Bazley against Temple for masses 1/2, 1 and 20 and charges −2, −1 and 6

In the 3D continuum (ħ = 1), three particles with masses 1/2, 1 and 20 and charges −2, −1 and 6 have
H = p₁² + p₂²/2 + p₃²/40 + 2/r₁₂ − 12/r₁₃ − 6/r₂₃.
E is the bottom of the spectrum at zero total momentum.

Final and intermediate bounds are rounded outwards (lower ones down, upper ones up), with the masses around a fixed centre rounded up. Gaps come from the printed bounds.

1. Bazley's projection. Dropping p₃²/40 leaves the masses 1/2 and 1 around a fixed centre. Without 2/r₁₂ the ground state is exp(−6r₁₃ − 6r₂₃), at −36 − 18 = −54, and the next level is 27/2 higher. That alone gives E ≥ −54. The bare ground state has ⟨r₁₂⟩ = 35/(16·6) = 35/96, so by Cauchy–Schwarz 2/r₁₂ is at least 2/(35/96) times its projector. That lifts this one state and leaves the next level where it is.
E ≥ −54 + min(2/(35/96), 27/2) = −1698/35 ≥ −48.515. It also shows that H's second level is at least −40.5.

2. Unscreened exponents. For ψ = exp(−5.85r₁₃ − 5.71r₂₃),
Hψ/ψ = −52.195215 − 0.0075/r₁₃ − 0.0045/r₂₃ + 2/r₁₂ − 1.670175·cos θ, with θ the angle at 3.
1/r₁₃ has mean and standard deviation 5.85, and 1/r₂₃ has 5.71; cos θ has mean 0 and variance 1/3. These are independent. Particle 2's cloud has the potential 1/r − (5.71 + 1/r)e^(−11.42r), and ⟨1/r₁₂²⟩ = ∫k dk/((1 + k²/136.89)(1 + k²/130.4164))².
⟨1/r₁₂⟩ = 5.85·5.71·(5.85² + 3·5.85·5.71 + 5.71²)/11.56³ ≈ 3.611864
⟨1/r₁₂²⟩ = 2·33.4035²·66.8266/1.6184² − 8·33.4035⁴·ln(5.85/5.71)/1.6184³ ≈ 22.26508, so Var(1/r₁₂) ≈ 9.2195
⟨1/(r₁₂r₁₃)⟩ = 5.85²·5.71·17.27/11.56² ≈ 25.25367, so their covariance is about 4.1243
⟨1/(r₁₂r₂₃)⟩ = 5.71²·5.85·17.41/11.56² ≈ 24.84913, so their covariance is about 4.2254
⟨cos θ/r₁₂⟩ = 33.4035²/11.56³ ≈ 0.72229
H's mean is −52.195215 − 0.0075·5.85 − 0.0045·5.71 + 2·3.611864, between −45.042 and −45.041, so E ≤ −45.041. Its variance, about (0.0075·5.85)² + (0.0045·5.71)² + 1.670175²/3 + 4·9.2195 − 0.03·4.1243 − 0.018·4.2254 − 6.6807·0.72229, is at most 32.79.
Temple's inequality, mean − variance/(second level − mean), gives E ≥ −45.042 − 32.79/(45.041 − 40.5) ≥ −52.263.

3. Screened exponents. For ψ = exp(−5.6r₁₃ − 5r₂₃),
Hψ/ψ = −45.269 − 0.52/r₁₃ − 0.75/r₂₃ + 2/r₁₂ − 1.4·cos θ.
1/r₁₃ has mean and standard deviation 5.6, and 1/r₂₃ has 5.
⟨1/r₁₂⟩ = 5.6·5·(5.6² + 3·5.6·5 + 5²)/10.6³ ≈ 3.29977
⟨1/r₁₂²⟩ = 2·28²·56.36/6.36² − 8·28⁴·ln(5.6/5)/6.36³ ≈ 18.5949, so Var(1/r₁₂) ≈ 7.7064
⟨1/(r₁₂r₁₃)⟩ = 5.6²·5·15.6/10.6² ≈ 21.7700, so their covariance is about 3.2913
⟨1/(r₁₂r₂₃)⟩ = 5²·5.6·16.2/10.6² ≈ 20.1851, so their covariance is about 3.6863
⟨cos θ/r₁₂⟩ = 28²/10.6³ ≈ 0.65826
H's mean is −45.269 − 0.52·5.6 − 0.75·5 + 2·3.29977, between −45.332 and −45.331, so E ≤ −45.331. Its variance, about (0.52·5.6)² + (0.75·5)² + 1.4²/3 + 4·7.7064 − 2.08·3.2913 − 3·3.6863 − 5.6·0.65826, is at most 32.44.
Temple's inequality gives E ≥ −45.332 − 32.44/(45.331 − 40.5) ≥ −52.047.

4. Retuned exponents, aimed at Temple's bound. For ψ = exp(−5.73r₁₃ − 5.4r₂₃),
Hψ/ψ = −48.9627225 − 0.2535/r₁₃ − 0.33/r₂₃ + 2/r₁₂ − 1.5471·cos θ.
1/r₁₃ has mean and standard deviation 5.73, and 1/r₂₃ has 5.4.
⟨1/r₁₂⟩ = 5.73·5.4·(5.73² + 3·5.73·5.4 + 5.4²)/11.13³ ≈ 3.474456
⟨1/r₁₂²⟩ = 2·30.942²·61.9929/3.6729² − 8·30.942⁴·ln(5.73/5.4)/3.6729³ ≈ 20.60624, so Var(1/r₁₂) ≈ 8.5344
⟨1/(r₁₂r₁₃)⟩ = 5.73²·5.4·16.53/11.13² ≈ 23.65841, so their covariance is about 3.7498
⟨1/(r₁₂r₂₃)⟩ = 5.4²·5.73·16.86/11.13² ≈ 22.74099, so their covariance is about 3.9789
⟨cos θ/r₁₂⟩ = 30.942²/11.13³ ≈ 0.69440
H's mean is −48.9627225 − 0.2535·5.73 − 0.33·5.4 + 2·3.474456, between −45.249 and −45.248, so E ≤ −45.248. Its variance, about (0.2535·5.73)² + (0.33·5.4)² + 1.5471²/3 + 4·8.5344 − 1.014·3.7498 − 1.32·3.9789 − 6.1884·0.69440, is at most 26.87.
Temple's inequality gives E ≥ −45.249 − 26.87/(45.248 − 40.5) ≥ −50.909.

Result: −48.515 ≤ E ≤ −45.331. Relative to the trial state's total binding, 45.331, the gaps are 19.1% (no repulsion), 7.0% (Bazley), 15.3% (Temple, unscreened exponents), 14.8% (Temple, screened exponents) and 12.3% (Temple, retuned exponents). A large basis gives −45.457 (uncertified), 3.058 above the lower bound and 0.126 below the upper. By Eckart's inequality, the ground state's weight in exp(−5.6r₁₃ − 5r₂₃) is at least (45.331 − 40.5)/(48.515 − 40.5) ≥ 0.60.

Second case. Three particles with masses 1/2, 1 and 20 and charges −3/2, −1 and 6 have
H = p₁² + p₂²/2 + p₃²/40 + 3/(2r₁₂) − 9/r₁₃ − 6/r₂₃.

1. Bazley's projection. Since p₃² = (p₁ + p₂)² = −p₁²/2 + p₂²/3 + (2/3)((3/2)p₁ + p₂)², the kinetic energy is at least that of masses 0.507 and 0.984 around a fixed centre. Without 3/(2r₁₂) the ground state is exp(−4.563r₁₃ − 5.904r₂₃), at −20.5335 − 17.712 = −38.2455, and the next level is 13.284 higher. That alone gives E ≥ −38.246. The bare ground state has ⟨r₁₂⟩ = 3/9.126 + 3/11.808 − (3·4.563² + 7·4.563·5.904 + 3·5.904²)/(2·10.467³) ≤ 0.4278, so by Cauchy–Schwarz 3/(2r₁₂) is at least (3/2)/0.4278 times its projector.
E ≥ −38.2455 + min((3/2)/0.4278, 13.284) ≥ −34.740. It also shows that H's second level is at least −24.962.

2. Unscreened exponents. For ψ = exp(−4.39r₁₃ − 5.71r₂₃),
Hψ/ψ = −36.871055 − 0.0005/r₁₃ − 0.0045/r₂₃ + 3/(2r₁₂) − 1.253345·cos θ, with θ the angle at 3.
1/r₁₃ has mean and standard deviation 4.39, and 1/r₂₃ has 5.71; cos θ has mean 0 and variance 1/3. These are independent. Particle 2's cloud has the potential 1/r − (5.71 + 1/r)e^(−11.42r), and ⟨1/r₁₂²⟩ = ∫k dk/((1 + k²/77.0884)(1 + k²/130.4164))².
⟨1/r₁₂⟩ = 4.39·5.71·(4.39² + 3·4.39·5.71 + 5.71²)/10.1³ ≈ 3.091741
⟨1/r₁₂²⟩ = 2·25.0669²·51.8762/13.332² − 8·25.0669⁴·ln(5.71/4.39)/13.332³ ≈ 16.36958, so Var(1/r₁₂) ≈ 6.8107
⟨1/(r₁₂r₁₃)⟩ = 4.39²·5.71·15.81/10.1² ≈ 17.05510, so their covariance is about 3.4824
⟨1/(r₁₂r₂₃)⟩ = 5.71²·4.39·14.49/10.1² ≈ 20.33117, so their covariance is about 2.6773
⟨cos θ/r₁₂⟩ = 25.0669²/10.1³ ≈ 0.60987
H's mean is −36.871055 − 0.0005·4.39 − 0.0045·5.71 + (3/2)·3.091741, between −32.262 and −32.261, so E ≤ −32.261. Its variance, about (0.0005·4.39)² + (0.0045·5.71)² + 1.253345²/3 + (9/4)·6.8107 − 0.0015·3.4824 − 0.0135·2.6773 − 3.760035·0.60987, is at most 13.52.
Temple's inequality, mean − variance/(second level − mean), gives E ≥ −32.262 − 13.52/(32.261 − 24.962) ≥ −34.115.

3. Screened exponents. For ψ = exp(−4.1r₁₃ − 5.4r₂₃),
Hψ/ψ = −32.53925 − 0.595/r₁₃ − 0.33/r₂₃ + 3/(2r₁₂) − 1.107·cos θ.
1/r₁₃ has mean and standard deviation 4.1, and 1/r₂₃ has 5.4.
⟨1/r₁₂⟩ = 4.1·5.4·(4.1² + 3·4.1·5.4 + 5.4²)/9.5³ ≈ 2.902248
⟨1/r₁₂²⟩ = 2·22.14²·45.97/12.35² − 8·22.14⁴·ln(5.4/4.1)/12.35³ ≈ 14.42922, so Var(1/r₁₂) ≈ 6.0062
⟨1/(r₁₂r₁₃)⟩ = 4.1²·5.4·14.9/9.5² ≈ 14.98651, so their covariance is about 3.0873
⟨1/(r₁₂r₂₃)⟩ = 5.4²·4.1·13.6/9.5² ≈ 18.01620, so their covariance is about 2.3441
⟨cos θ/r₁₂⟩ = 22.14²/9.5³ ≈ 0.57172
H's mean is −32.53925 − 0.595·4.1 − 0.33·5.4 + (3/2)·2.902248, between −32.408 and −32.407, so E ≤ −32.407. Its variance, about (0.595·4.1)² + (0.33·5.4)² + 1.107²/3 + (9/4)·6.0062 − 1.785·3.0873 − 0.99·2.3441 − 3.321·0.57172, is at most 13.32.
Temple's inequality gives E ≥ −32.408 − 13.32/(32.407 − 24.962) ≥ −34.198.

4. Retuned exponents, aimed at Temple's bound. For ψ = exp(−4.25r₁₃ − 5.6r₂₃),
Hψ/ψ = −34.9780625 − 0.2875/r₁₃ − 0.12/r₂₃ + 3/(2r₁₂) − 1.19·cos θ.
1/r₁₃ has mean and standard deviation 4.25, and 1/r₂₃ has 5.6.
⟨1/r₁₂⟩ = 4.25·5.6·(4.25² + 3·4.25·5.6 + 5.6²)/9.85³ ≈ 3.0089577
⟨1/r₁₂²⟩ = 2·23.8²·49.4225/13.2975² − 8·23.8⁴·ln(5.6/4.25)/13.2975³ ≈ 15.509975, so Var(1/r₁₂) ≈ 6.4561
⟨1/(r₁₂r₁₃)⟩ = 4.25²·5.6·15.45/9.85² ≈ 16.107269, so their covariance is about 3.3192
⟨1/(r₁₂r₂₃)⟩ = 5.6²·4.25·14.1/9.85² ≈ 19.369198, so their covariance is about 2.5190
⟨cos θ/r₁₂⟩ = 23.8²/9.85³ ≈ 0.59271
H's mean is −34.9780625 − 0.2875·4.25 − 0.12·5.6 + (3/2)·3.0089577, between −32.359 and −32.358, so E ≤ −32.358. Its variance, about (0.2875·4.25)² + (0.12·5.6)² + 1.19²/3 + (9/4)·6.4561 − 0.8625·3.3192 − 0.36·2.5190 − 3.57·0.59271, is at most 11.06.
Temple's inequality gives E ≥ −32.359 − 11.06/(32.358 − 24.962) ≥ −33.855.

Result: −33.855 ≤ E ≤ −32.407. Relative to the trial state's total binding, 32.407, the gaps are 18.0% (no repulsion), 7.2% (Bazley), 5.3% (Temple, unscreened exponents), 5.5% (Temple, screened exponents) and 4.5% (Temple, retuned exponents). A large basis gives −32.470 (uncertified). By Eckart's inequality, the ground state's weight in exp(−4.1r₁₃ − 5.4r₂₃) is at least (32.407 − 24.962)/(33.855 − 24.962) ≥ 0.83.